Be₂⁷⁺ at a bond length of 2.5, lowest δg state: a short moment bootstrap, with its complete proof

An electron moves around two fixed nuclei on the z axis: A, of charge 4, at z = −1.25, and B, of charge 4, at z = 1.25. Its distances are a from A and b from B. E is the lowest level with angular momentum 2 about the z axis. In atomic units, without the constant Coulomb energy between A and B,
  H = −∇²/2 + V, with V = −4/a − 4/b.
A large variational calculation gives a computed E, which guides the searches but is not used in the proofs. The task is to bound E from both sides without a basis set, by a proof that can be checked by hand.

The configurations are |a − b| ≤ 2.5 ≤ a + b. Let c = (a² + b² − 6.25)/(2ab), the cosine of the angle between the directions to A and B. The lowest state is unique and has no nodes beyond those that its symmetry forces, so it is χ times a function of a and b that is symmetric in a and b, where χ = (x + iy)². As ∇²χ = 0, ∇²(χf) = χΔf, where Δf = ∇²f + 2∇χ·∇f/χ. Then
  |∇a|² = 1, |∇b|² = 1, ∇a·∇b = c, Δa = 6/a, Δb = 6/b.

Let ψ be the lowest state, ⟨X⟩ the mean of X with weight |ψ|², and g = ∇ ln(ψ/χ). For any function f, ⟨f(H − E)⟩ = 0, which after integrating by parts reads
  ⟨f|g|²/2 + f(V − E) − Δf/4⟩ = 0.
For any vector field Y, integrating by parts gives
  ⟨Y·g + div Y/2⟩ = 0,
where div includes the weight |χ|², so that div(h∇v) = ∇h·∇v + hΔv. Here Y and ∇f must stay bounded near the charges, have no jumps, and grow at most like a power, so that no boundary term is left. The bootstrap keeps a few of these identities, forgets that they come from a wave function, and allows any probability distribution of the configuration and of g that satisfies them. The bound is the lowest energy of any allowed distribution. An identity that this distribution already satisfies can't improve it alone. One that it violates may not either, if other distributions tie with it. To prove a bound, add the identities with multipliers, so that f and Y become sums. Completing the square in g gives
  ⟨f(V − E) − Δf/4 + div Y/2 − |Y|²/(2f)⟩ ≤ 0, provided that f ≥ 0.
So if the function in these brackets is nowhere negative with E₀ in place of E, then (E − E₀)⟨f⟩ ≥ 0, and E ≥ E₀. “Proved” means that this was verified rigorously for all configurations by Bernstein subdivision. Proved bounds are rounded outwards, the window comes from the printed bounds, and its percentage is rounded up. Limits are for ε → 0⁺, and a vanishing probability can still add to a mean that is large there. The distributions are rounded, so they meet even the kept identities only to within about 3% of their terms.

Each round scans a list of 8 simple identities for single additions, taking each f with its matching Y. It also looks for groups, by adding all the identities up to some degree and, if they gain, dropping the least useful in turn. It sets aside additions that gain too little, are numerically doubtful, or would bring more than 6 new identities or 9 in all. Of the rest it keeps the one with the largest estimate of ln(old gap/new gap)/(n + 1), even if another has a better bound. Here n is the number of identities added, and the gap is to the computed E. Any other additions shown are picked afterwards, and only if their bounds are worse and don't nearly tie. The tests on the distributions also come afterwards, and play no part in the choice.

Start with (1) and (2):
  (1) f = 1: ⟨|g|²⟩/2 − 4⟨1/a⟩ − 4⟨1/b⟩ − E = 0.
  (2) Y = ∇a + ∇b: ⟨∇a·g⟩ + ⟨∇b·g⟩ + 3⟨1/a⟩ + 3⟨1/b⟩ = 0.
With f = 1 and Y = 1.334∇a + 1.334∇b, E ≥ −3.56 is proved.
The allowed distribution with the lowest energy is about this one (computed), which no wave function has:
  probability 1 at a = 4.5, b = 2 (on the axis, on the side of B), with g = −1.33∇a − 1.33∇b
  probability 1.1ε at a = 2.5 + ε, b = ε (at B), with g = −1.33∇a − 1.33∇b

Round 1. Some of the candidate identities, tested on this distribution with E = −3.56:
  (3) f = a + b: ⟨(a + b)|g|²⟩/2 − 3⟨1/a⟩/2 − 3⟨1/b⟩/2 − 8 − 4⟨a/b⟩ − 4⟨b/a⟩ − E⟨a + b⟩ = 0.
    Here the left side is 23.0 − 0.3 − 2.4 − 8.0 − 20.0 − 1.8 + 23.1 ≈ 13.6.
  (4) Y = a∇b + b∇a: ⟨b∇a·g⟩ + ⟨a∇b·g⟩ + 3⟨a/b⟩ + 3⟨b/a⟩ + ⟨c⟩ = 0.
    Here the left side is −5.3 − 12.0 + 15.0 + 1.3 + 1.0 ≈ 0.0.
Adding identities to those kept so far would give (computed):
  (3) and (4): E ≥ −2.41
Keep (3) and (4). Leaving one of them out would give, for example (computed):
  (3) alone: no gain (meaning under about 1% of what is left to gain)
With none left out, the optimum is near f = 1 + 1.28a + 1.28b and Y = (1.53 + 2.53b)∇a + (1.53 + 2.53a)∇b.
The search goes on, and adds identities in two more rounds. A short proof is then sought for each round in turn, from the last back, and this is the latest round that gives one. The best bound proved along the way, by Bernstein subdivision, is E ≥ −2.3654, with f = 1 − 0.12a − 0.12b + 0.027a² + 0.027b² and Y = (0.821 − 0.2112a + 0.064b + 0.025a² + 0.02b²)∇a + (0.821 + 0.064a − 0.2112b + 0.02a² + 0.025b²)∇b.

For a short proof, settle for E₀ = −2.42. Try larger and larger scales for the multipliers, rounding them to whole numbers one at a time and optimizing the rest again. The shortest proof found has f = 6 + 8a + 8b and Y = (9 + 16b)∇a + (9 + 16a)∇b. Then
  Δf = 48/a + 48/b
  div Y = 54/a + 54/b + 96a/b + 96b/a + 32c
  |Y|² = (9 + 16b)² + (9 + 16a)² + 2c(9 + 16a)(9 + 16b)
  U = f(V − E₀) − Δf/4 + div Y/2 = −9/a − 9/b − 49.48 + 16a/b + 16b/a + 19.36a + 19.36b + 16c
No term of f is negative, so it remains to show that 2fU ≥ |Y|². Multiply by D = 100ab, which is positive:
  2DU = −10000 − 1800a − 1800b + 4800a² − 9896ab + 4800b² + 3872a²b + 3872ab²
  D|Y|² = −50625 − 90000a − 90000b + 8100a² − 143800ab + 8100b² + 14400a³ + 43200a²b + 43200ab² + 14400b³ + 51200a³b + 51200ab³
  N = D(2fU − |Y|²) = −9375 − 800a − 800b + 6300a² + 55624ab + 6300b² + 24000a³ − 60736a²b − 60736ab² + 24000b³ − 20224a³b + 61952a²b² − 20224ab³
Using the symmetry, put a = 5/4 + 5v/4 + w/2 and b = 5/4 − 5v/4 + w/2, with 0 ≤ v ≤ 1 and w ≥ 0. Then
  N = 4225 − 3720w + 148775v² − 1424w² − 34600v²w + 4256w³ + 250000v⁴ − 48400v²w² + 1344w⁴
Rounding each coefficient down gives N ≥ 10Q, where
  Q = 422 − 372w + 14800v² − 143w² − 3460v²w + 425w³ + 25000v⁴ − 4840v²w² + 134w⁴
    Its terms come closest to cancelling near v² = 1, w = 3.6, so try simple squares, including some that are small there, and choose among them by linear programming:
    = 130(w² − 13v²)² + 240v²(7 − 2w)² + 200v²w(3 − w)² + (35 + 27w)(6 − 5w + 13v²)²/3 + w(1 − v²)(50w + 1521v² + 200w²) + 2 + 4w + 1220v² + 166w²/3 + 155v²w/3 + 3175v⁴/3 + 4w⁴
In the final forms, every term is a product of squares and of factors that are nonnegative in the allowed ranges, so N ≥ 0 everywhere, and E ≥ −2.42.

For an upper bound, try ψ = χP exp(−S), with S = α(a + b) and P a polynomial. With the parameters optimized (computed), a constant polynomial gives −2.3471.
For one more term in it, eight candidates are tried. The best, and a few of those that do clearly worse, would give:
  (a − b)²: −2.3602
  a + b: −2.3476
  a⁴ + b⁴: −2.3523
  a³ + b³: −2.3593
Keep (a − b)².

Take S = 35(a + b)/36 and P = 9 + (a − b)². By the variational principle E ≤ ⟨WP² + |∇P|²/2⟩/⟨P²⟩, where ⟨X⟩ is now the mean of X with weight |χ|² exp(−2S). Here
  W = V + ΔS/2 − |∇S|²/2 = −13/(12a) − 13/(12b) − 1225(1 + c)/1296
  P² = 81 + 18a² − 36ab + 18b² + a⁴ − 4a³b + 6a²b² − 4ab³ + b⁴
  |∇P|²/2 = 4a² − 8ab + 4b² − 4a²c + 8abc − 4b²c
Put a = 1.25(λ + μ) and b = 1.25(λ − μ). The volume element times |χ|² is proportional to (1 − μ²)²(λ² − 1)²(λ² − μ²), with μ from −1 to 1 and λ from 1 to ∞. Every integrand is then a polynomial times exp(−kλ), and the integrals Aₙ of λⁿ exp(−kλ) obey Aₙ = A₀ + nAₙ₋₁/k.
With the exact means, ⟨P²⟩ ≈ 97.7097 and ⟨WP² + |∇P|²/2⟩ ≈ −230.601, which proves E ≤ −2.3600.

Together, −2.42 ≤ E ≤ −2.3600, a window of 0.06. The continuum for this symmetry starts at 0, so the state is bound, and the window is at most 2.6% of its binding energy.